An electron in a tetragonal nanocrystal with 8 facets

In nm, the crystal is cut out by 2x + z ≤ 7, with its images under all sign changes and the exchange of x and y. Bound the lowest eigenvalue λ of the continuum −∇² with hard walls, and the confinement energy 38.1λ/m meV for an effective mass of m = 0.25 electron masses.

Bounds are rounded outwards (lower ones down, upper ones up). Gaps, percentages and energies in meV come from the printed bounds.

facet | copies | corners | area | distance from (0, 0, 0) | copies×area/distance
2x + z = 7 | 8 | (7/2, −7/2, 0), (7/2, 7/2, 0), (0, 0, 7) | 49√5/4 | 7√5/5 | 70

The volume is 686/3, and a ball of that volume has a lower level (Faber–Krahn), so λ ≥ 0.6858. A trial state that is constant on scaled copies of the surface gives λ ≤ π²Σ(area/distance)/(3×volume) ≈ π²×70.000/(3×228.67), at most 1.008.

The section at height z or −z has the area S = 49 − 14z + z² for 0 ≤ z ≤ 7. By Faber–Krahn in the plane it costs at least V = (2.4048255…)²π/S, so the lowest level of −f″ + Vf is a lower bound. With each slab's least V, integrate −f″ + Vf = 0.657f downwards from f(7) = 0:

down to z | largest S | V ≥ | −f′/f
6.8 | 0.04000 | 454 | 21
6.4 | 0.3600 | 50.4 | 7.08
6 | 1.000 | 18.1 | 4.25
5.6 | 1.960 | 9.26 | 3.04
5.2 | 3.240 | 5.60 | 2.34
4.8 | 4.840 | 3.75 | 1.89
4.4 | 6.760 | 2.68 | 1.56
4 | 9.000 | 2.01 | 1.30
3.6 | 11.56 | 1.57 | 1.10
3.2 | 14.44 | 1.25 | 0.934
2.8 | 17.64 | 1.02 | 0.788
2.4 | 21.16 | 0.858 | 0.661
2 | 25.00 | 0.726 | 0.545
1.6 | 29.16 | 0.623 | 0.436
1.2 | 33.64 | 0.540 | 0.331
0.8 | 38.44 | 0.472 | 0.226
0.4 | 43.56 | 0.417 | 0.118
0 | 49.00 | 0.370 | 0.0013

With no node and f still growing at the middle, λ ≥ 0.657. Among states even under x → −x, y → −y and z → −z, Liu's Crouzeix–Raviart bound (8672 faces) puts the first two levels above 0.748 and 1.81. Given the second, Lehmann–Goerisch turns each Ritz upper bound into a lower one, here with polynomials on 64 tetrahedra:

degree | functions | lower | upper | gap/upper | time
2 | 92 | 0.781 | 0.795 | 1.8% | 20 ms
3 | 301 | 0.78690 | 0.78726 | 0.046% | 30 ms
4 | 704 | 0.787044 | 0.787097 | 0.0067% | 60 ms
6 | 2348 | 0.7870685 | 0.7870750 | 0.00083% | 0.3 s

With 0.7870685 ≤ λ ≤ 0.7870750, the energy is 119.949 to 119.951 meV, of which Faber–Krahn proves 87% and the slices 83%. The lowest level that is odd under x → −x lies in [1.65913, 1.65936], by the same method, so it is 132.90 to 132.94 meV higher. The lowest level that is odd under z → −z lies in [1.42917, 1.42922], by the same method, so it is 97.855 to 97.864 meV higher.